Torsional levels of cyclobutanol

Let φ be the H–C–O–H dihedral angle of cyclobutanol (SMILES OC1CCC1), in one puckered conformation. In cm⁻¹, on 2π-periodic functions,

H = −F d²/dφ² + V, F = 21.3, V = 312 − 33 cos φ − 145 cos 2φ + 200 cos 3φ.

V was fitted to MP2/def2-TZVP energies along a relaxed scan (rms error 2 cm⁻¹), and F to the inverse reduced moment of inertia; the rounded numbers define H. Let E₀ < E₁ < … be the levels whose states are even in φ. Bound the ground level E₀ and the spacings above it, and find what they prove about the shape of cyclobutanol. All claims are about this model, not about experiment.

Bounds, including derived ones, the tabulated min U and any figure marked "at least", are rounded outwards (lower ones down, upper ones up). Percentages come from the printed numbers.

Between 0° and 180°, V peaks at 0° (334.0) and 114° (612.7). The well at 50° has V = 142.72 and V″ = 1467.7, so its harmonic quantum is √(2·21.3·1467.7) = 250.05 and its harmonic ground level 267.75. The well at 180° has V = 0.00 and V″ = 2347.0, so its harmonic quantum is √(2·21.3·2347.0) = 316.20 and its harmonic ground level 158.10.

For any S(φ), Barta's inequality with exp S gives E₀ ≥ min U, where U = V − 21.3(S″ + S′²). A cosine series S makes U a polynomial in cos φ, whose minimum is checked by Sturm's theorem.

S = −2.2 cos φ gives U ≈ 260 − 80 cos φ − 93 cos 2φ + 200 cos 3φ, with the minima 51 at 52° and 47 at 180°.

S = −1.74 cos φ + 0.8 cos 2φ gives a U with the minima 103.8 at 53° and 105.2 at 180°.

S = −1.76 cos φ + 0.79 cos 2φ − 0.2 cos 3φ gives a U with the minima 139.48 at 52° and 139.09 at 164°.

cosines in S | best min U found | distance to the upper bound 146.808704, relative to the zero-point energy 147 | time
1 | 46.8 | 68% | 60 ms
2 | 103.8 | 29% | 80 ms
3 | 139.0 | 5.3% | 100 ms
4 | 146.19 | 0.42% | 200 ms
6 | 146.7998 | 0.0061% | 300 ms
8 | 146.8063 | 0.0016% | 600 ms
12 | 146.80857 | 9.1×10⁻⁵% | 1.5 s

Excited levels need another argument. Keep cos mφ for m ≤ M. Within the omitted waves H ≥ 21.3m², and only the first 3 of them couple back, so a finite matrix bounds every level from below. That floor passes E₁ only from m ≈ √(240.3/21.3) = 3.4. The upper ends are Ritz values, and the results after this table use M = 14.

M | E₀ | E₁ | time
4 | [140, 156] | [239.2, 241.5] | 5 ms
6 | [146.59, 147.46] | [240.24, 240.50] | 7 ms
8 | [146.804, 146.833] | [240.31231, 240.31295] | 6 ms
10 | [146.80864, 146.80919] | [240.312394, 240.312447] | 7 ms
12 | [146.808702, 146.808710] | [240.312400, 240.312402] | 9 ms
14 | [146.808703, 146.808704] | [240.312400, 240.312401] | 9 ms

In this table Barta's bound with 4 cosines is passed at M = 6. The lowest harmonic level, 158.10, is too high by at least 11.

With E₁ in [240.312400, 240.312401], the spacing E₁ − E₀ is 93.503 to 93.504. The same truncation works in the other sector, where the bounds are subtracted before rounding. Among sin mφ, the lowest level is 115.10 to 115.11 above E₀. E₀ is about 187.2 below the lowest peak, at 0°.

Which levels belong to the well at 50°? A Ritz vector's residual, over the certified distance to the neighbouring levels, bounds the error in any probability (Davis–Kahan), here by 0.0002. The weights from 0° to 114°, with its symmetric images, are:

level | energy | weight
E₀ | [146.808703, 146.808704] | ≤ 0.001
E₁ | [240.312400, 240.312401] | ≥ 0.999

So E₁ is the first of these levels to lie mostly in that range, and it is below the well's rim, 612.7. That conformer of cyclobutanol is 93.503 to 93.504 cm⁻¹ above the ground level. Against the well at 180°, the minima alone would say 142.72, and the harmonic levels 109.65.

Gaps and ratios use the printed bounds unless stated. Intermediate decimals and uncertified values are each rounded from full precision, but the harmonic levels and the differences between wells use the printed ones.